Borromean windows of AABC and its parts, in hollow wells

Particles move in the three-dimensional continuum at zero total momentum, with H = Σkᵢpᵢ² + gΣxᵢⱼ v(rᵢⱼ), p = −i∇ and v(r) = −r² exp(−r). Here k = ħ²/2m is 1 for A, 1 for B and 1/10 for C, and x is 0.8 for AA, 1 for AB, 0.39 for AC and 0 for BC. Like particles are bosons. For AAB, AAC, ABC and AABC, numbered as written, bound the critical g above which H has negative spectrum. Which can be bound while none of their parts is?

Bounds are rounded outwards (lower ones down, upper ones up), which can only narrow a proved window. The table's ratios come from the printed bounds, and are also rounded outwards.

Counting nodes at zero energy shows that p² + gv first binds at g₀ ∈ [0.21685, 0.21686]. So a pair binds at g₀(kᵢ + kⱼ)/x, which is in [0.5421, 0.5422] for AA, [0.4337, 0.4338] for AB and [0.6116, 0.6117] for AC.
If the kinetic energy T is at least Σaᵢⱼpᵢⱼ², with each pᵢⱼ conjugate to rᵢⱼ, then H ≥ 0 for g ≤ g₀ min(a/x). The naive shares (kᵢ + kⱼ)/(number of bodies − 1) drop each pair's overall motion, and Hall and Post's (kᵢ + kⱼ)(mᵢ + mⱼ)/Σm do not. Better still, take a simplex with squared edges Dᵢⱼ, put (Dⱼₗ − Dᵢₗ)/2Dᵢⱼ of each spectator's pₗ into pᵢⱼ, match T whenever pᵢ = −pⱼ and the rest vanish, and tune D until a is nearly proportional to x. Shares and their equations are exact rationals, used unrounded, and decimals of a/x are rounded down. In the other direction, a trial state has negative energy above g = ⟨T⟩/⟨−Σxv⟩.

AAB. For AA and AB, the naive a/x = (5/4, 1) gives 0.2168, and Hall and Post's (5/3, 4/3) gives 0.2891. Edges D₁₂ = 23 and D₁₃ = 21 give p₁₂ = (p₁ − p₂)/2 and p₁₃ = (p₁ − p₃)/2 − (1/21)p₂. Matching needs
a₁₂ + 0.5998 a₁₃ ≈ 2
(1/4) a₁₂ + 1.2046 a₁₃ ≈ 2
so T ≈ 1.147 p₁₂² + 1.422 (p₁₃² + p₂₃²). Now a/x ≥ (1.433, 1.422), and nothing binds up to 0.3083. A Gaussian with ⟨r²⟩ ≈ (59.6, 54.8) has ⟨T⟩ ≤ 0.1601 and ⟨Σxv⟩ ≤ −0.3559, so its energy is negative from g = 0.4499.

AAC. For AA and AC, the naive a/x = (5/4, 55/39) gives 0.2710, and Hall and Post's (5/12, 2.585) gives only 0.0903. Edges D₁₂ = 47 and D₁₃ = 35 give p₁₂ = (p₁ − p₂)/2 and p₁₃ = (p₁ − p₃)/2 − (6/35)p₂. Matching needs
a₁₂ + 0.9016 a₁₃ ≈ 2
(1/4) a₁₂ + 1.1080 a₁₃ ≈ 1.1
so T ≈ 1.387 p₁₂² + 0.6798 (p₁₃² + p₂₃²). Now a/x ≥ (1.733, 1.743), and nothing binds up to 0.3758. A Gaussian with ⟨r²⟩ ≈ (64.8, 50.2) has ⟨T⟩ ≤ 0.1091 and ⟨Σxv⟩ ≤ −0.1983, so its energy is negative from g = 0.5502.

ABC. For AB and AC, the naive a/x = (1, 55/39) gives 0.2168, and Hall and Post's (1/3, 2.585) gives only 0.0722. Edges D₁₂ = 30, D₁₃ = 51 and D₂₃ = 56 give p₁₂ = (p₁ − p₂)/2 + (1/12)p₃, p₁₃ = (p₁ − p₃)/2 + (13/51)p₂ and p₂₃ = (p₂ − p₃)/2 + (3/16)p₁. Matching needs
a₁₂ + 0.0601 a₁₃ + 0.0977 a₂₃ ≈ 2
0.1736 a₁₂ + a₁₃ + 0.4727 a₂₃ ≈ 1.1
0.3403 a₁₂ + 0.5699 a₁₃ + a₂₃ ≈ 1.1
so T ≈ 1.954 p₁₂² + 0.7598 p₁₃² + 0.002077 p₂₃². Now a/x ≥ (1.954, 1.948), and nothing binds up to 0.4224. A Gaussian with ⟨r²⟩ ≈ (53.1, 67.7, 79.2) has ⟨T⟩ ≤ 0.1084 and ⟨Σxv⟩ ≤ −0.1752, so its energy is negative from g = 0.6188.

AABC. For AA, AB and AC, the naive a/x = (5/6, 2/3, 0.9401) gives 0.1445, and Hall and Post's (5/13, 4/13, 2.386) gives only 0.0667. Edges D₁₂ = 66, D₁₃ = 66, D₁₄ = 58 and D₃₄ = 67 give p₁₂ = (p₁ − p₂)/2, p₁₃ = (p₁ − p₃)/2 + (3/44)p₄, p₁₄ = (p₁ − p₄)/2 − (2/29)p₂ + (1/116)p₃ and p₃₄ = (p₃ − p₄)/2 − (4/67)(p₁ + p₂). Matching needs
a₁₂ + (1/2) a₁₃ + 0.6474 a₁₄ ≈ 2
(1/4) a₁₂ + (5/4) a₁₃ + 0.2475 a₁₄ + 0.3133 a₃₄ ≈ 2
(1/4) a₁₂ + 0.1911 a₁₃ + 1.1858 a₁₄ + 0.1939 a₃₄ ≈ 1.1
0.6457 a₁₃ + 0.5174 a₁₄ + a₃₄ ≈ 1.1
so T ≈ 1.028 p₁₂² + 1.294 (p₁₃² + p₂₃²) + 0.5014 (p₁₄² + p₂₄²) + 0.005259 p₃₄². Now a/x ≥ (1.285, 1.293, 1.285), and nothing binds up to 0.2786. A Gaussian with ⟨r²⟩ ≈ (57.6, 57.3, 52.0, 59.5) has ⟨T⟩ ≤ 0.1854 and ⟨Σxv⟩ ≤ −0.4549, so its energy is negative from g = 0.4076.

Sums of correlated Gaussians (their number and time in brackets) give upper bounds. A cluster also has negative spectrum once any part of it does, which gives the better upper bound 0.4338 for ABC (from AB). The last column is the critical g relative to the g at which one of the cluster's pairs first binds, so it is at most 1.
cluster | critical g ≥ | ≤, small basis | ≤, large basis | ratio
AAB | 0.3083 | 0.3690 (8, 0.2 s) | 0.3673 (32, 1.3 s) | [0.710, 0.847]
AAC | 0.3758 | 0.4523 (8, 0.1 s) | 0.4503 (32, 1.4 s) | [0.693, 0.831]
ABC | 0.4224 | 0.4362 (8, 0.09 s) | 0.4343 (32, 0.4 s) | [0.973, 1.000]
AABC | 0.2786 | 0.3496 (10, 0.3 s) | 0.3473 (48, 7.2 s) | [0.642, 0.801]
AAB is bound with no bound part for 0.3673 < g ≤ 0.4337. AAC is bound with no bound part for 0.4503 < g ≤ 0.5421. For ABC no window below the pair's 0.4337 is proved. AABC has negative spectrum before any pair does, but AAB is only excluded up to 0.3083, so which of them binds first is undecided.